A correlation in the Ising ferromagnet in a field on a two-dimensional net with coordination 4 and 6

The infinite net has sites A, B and C in each cell (x,y). The bonds are A–A(1,0), A–C, A–C(0,−1), B–B(1,0), B–C, B–C(0,−1), C–C(1,0) and their translates, where a bare letter means cell 0. Each site has a spin + or −, and δᵢⱼ is 1 for equal spins and 0 otherwise, while uᵢ is 1 for + and 0 for −. The Boltzmann weight has a factor (5/3)^δᵢⱼ for each bond and (4/3)^uᵢ for each site. Up to a shift of the energy's zero, that is H = −ΣJσᵢσⱼ − hΣσᵢ with βJ = 0.255 and βh = 0.144. Bound ⟨δᵢⱼ⟩ on sites B and C(0,−1), averaged over the lattice's symmetries, in any periodic Gibbs state.

Bounds are rounded outwards (lower ones down, upper ones up), and the gaps between them come from the printed numbers.

Averaging over lattice symmetries keeps a state Gibbs. In a Gibbs state any finite set of free sites has Boltzmann probabilities given its boundary (the Dobrushin–Lanford–Ruelle equations), but the boundary's distribution is unknown. So any quantity's average lies between its least and greatest conditional mean, and terms that average to zero by symmetry may be added to it first. The tables give these conditional means, with one boundary state for each distinct row of means, and in each ⟨X⟩ is the wanted average.

Let site 0 = A be free, with the boundary 1 = A(1,0), 2 = A(−1,0), 3 = C, 4 = C(0,−1). Take X = (δ₀₃ + δ₀₄)/2, Y = u₀ and V = (u₁ + u₂)/2. By symmetry ⟨Y⟩ = ⟨V⟩.
boundary | odds +:− | X | Y | V | X − (1/10)(Y − V) | X + (1/4)(Y − V)
++++ | 2500:243 | 0.911 | 0.911 | 1 | 0.920 | 0.889
+++− | 100:27 | 1/2 | 100/127 | 1 | 0.521 | 0.447
++−− | 4:3 | 3/7 | 4/7 | 1 | 0.471 | 0.321
+−++ | 100:27 | 100/127 | 100/127 | 1/2 | 0.759 | 0.859
+−+− | 4:3 | 1/2 | 4/7 | 1/2 | 0.493 | 0.518
+−−− | 12:25 | 25/37 | 12/37 | 1/2 | 0.693 | 0.632
−−++ | 4:3 | 4/7 | 4/7 | 0 | 0.514 | 0.714
−−+− | 12:25 | 1/2 | 12/37 | 0 | 173/370 | 0.581
−−−− | 108:625 | 625/733 | 108/733 | 0 | 0.838 | 652/733
X − (1/10)(Y − V) is least at −−+−, so ⟨X⟩ ≥ 173/370. X + (1/4)(Y − V) is greatest at −−−−, so ⟨X⟩ ≤ 652/733.

Let sites 0 = A and 1 = A(1,0) be free, with the boundary 2 = A(−1,0), 3 = C, 4 = C(0,−1), 5 = A(2,0), 6 = C(1,0), 7 = C(1,−1). Take X = (δ₀₃ + δ₀₄ + δ₁₆ + δ₁₇)/4, Y = δ₀₁ and V = (δ₀₂ + δ₁₅)/2. By symmetry ⟨Y⟩ = ⟨V⟩.
boundary | odds ++:+−:−+:−− | X | Y | V | X + (1/3)(Y − V)
++++++ | 250000:24300:24300:6561 | 0.89887 | 0.84074 | 0.89887 | 0.879
+++++− | 10000:2700:972:729 | 0.691 | 0.745 | 0.822 | 0.665
++++−− | 10000:7500:972:2025 | 0.659 | 0.587 | 0.695 | 0.623
+++−++ | 10000:2700:972:729 | 0.8219 | 0.7450 | 0.5600 | 0.8836
+++−+− | 10000:7500:972:2025 | 0.677 | 0.587 | 0.659 | 0.653
+++−−− | 30000:62500:2916:16875 | 0.765 | 0.417 | 0.765 | 0.649
++−++− | 400:108:108:81 | 1/2 | 481/697 | 508/697 | 0.487
++−+−− | 400:300:108:225 | 0.504 | 0.605 | 0.585 | 0.511
++−−++ | 400:108:108:81 | 0.6144 | 481/697 | 1/2 | 0.678
++−−+− | 400:300:108:225 | 1/2 | 625/1033 | 1225/2066 | 0.504
++−−−− | 1200:2500:324:1875 | 0.6208 | 0.5213 | 475/694 | 0.566
+−−+−− | 16:12:12:25 | 37/65 | 41/65 | 28/65 | 0.636
+−−−++ | 400:108:300:225 | 0.593 | 0.605 | 0.407 | 0.659
+−−−+− | 16:12:12:25 | 139/260 | 41/65 | 1/2 | 0.578
+−−−−− | 144:300:108:625 | 0.704 | 0.653 | 0.582 | 0.728
−++−++ | 400:108:108:81 | 508/697 | 481/697 | 189/697 | 0.868
−++−+− | 400:300:108:225 | 0.589 | 0.605 | 0.415 | 0.652
−++−−− | 1200:2500:324:1875 | 475/694 | 0.521 | 0.557 | 0.672
−+−−+− | 16:12:12:25 | 1/2 | 41/65 | 37/65 | 0.521
−+−−−− | 144:300:108:625 | 0.643 | 0.653 | 0.704 | 0.626
−−−−−− | 1296:2700:2700:15625 | 0.821 | 0.758 | 0.821 | 0.800
X is least at ++−++−, ++−−+− and −+−−+−, so ⟨X⟩ ≥ 1/2. X + (1/3)(Y − V) is greatest at +++−++, so ⟨X⟩ ≤ 0.8836.

Using every such identity gives a linear program for the boundary states' probabilities. Each row below adds one set of free sites, which replaces any that it contains. Gaps are relative to |⟨δᵢⱼ⟩ − 1/2|, the distance from random states, which is 0.290 at the last row's midpoint.
region added | unknowns | ⟨δᵢⱼ⟩ ≥ | ⟨δᵢⱼ⟩ ≤ | gap | time
each single site | 30 | 0.675 | 0.868 | 67% | 0.02 s
A, A(1,0) | 45 | 0.716 | 0.835 | 41% | 0.02 s
C(0,−1), A | 184 | 0.758 | 0.812 | 19% | 0.05 s
C, C(1,0) | 352 | 0.765 | 0.807 | 14% | 0.1 s
A, A(1,0), A(2,0) | 412 | 0.771 | 0.803 | 11% | 0.2 s
C(0,−1), A, B | 420 | 0.775 | 0.802 | 9.3% | 0.2 s
C(0,−1), A, B, A(1,0) | 1,276 | 0.781 | 0.797 | 5.5% | 6 s
C(0,−1), A, B, A(1,0), B(1,0) | 828 | 0.782 | 0.797 | 5.2% | 2 s
C(−1,0), A, B, C, A(0,1), B(0,1) | 1,812 | 0.7856 | 0.7938 | 2.8% | 31 s
C(1,−1), A, B, A(1,0), B(1,0), A(2,0), B(2,0) | 1,776 | 0.7863 | 0.7933 | 2.4% | 31 s

In row 3, the range is [0.303, 0.885] from one region and its own symmetries alone, [0.545, 0.858] with identities between single sites and [0.746, 0.815] with those between pairs. With the weight (5/3)^(δᵢⱼ) changed to w^(δᵢⱼ), row 3 gives [0.559, 0.586] at w = 6/5, [0.600, 0.651] at w = 4/3, [0.585, 0.972] at w = 5/2 and [0.549, 0.997] at w = 4.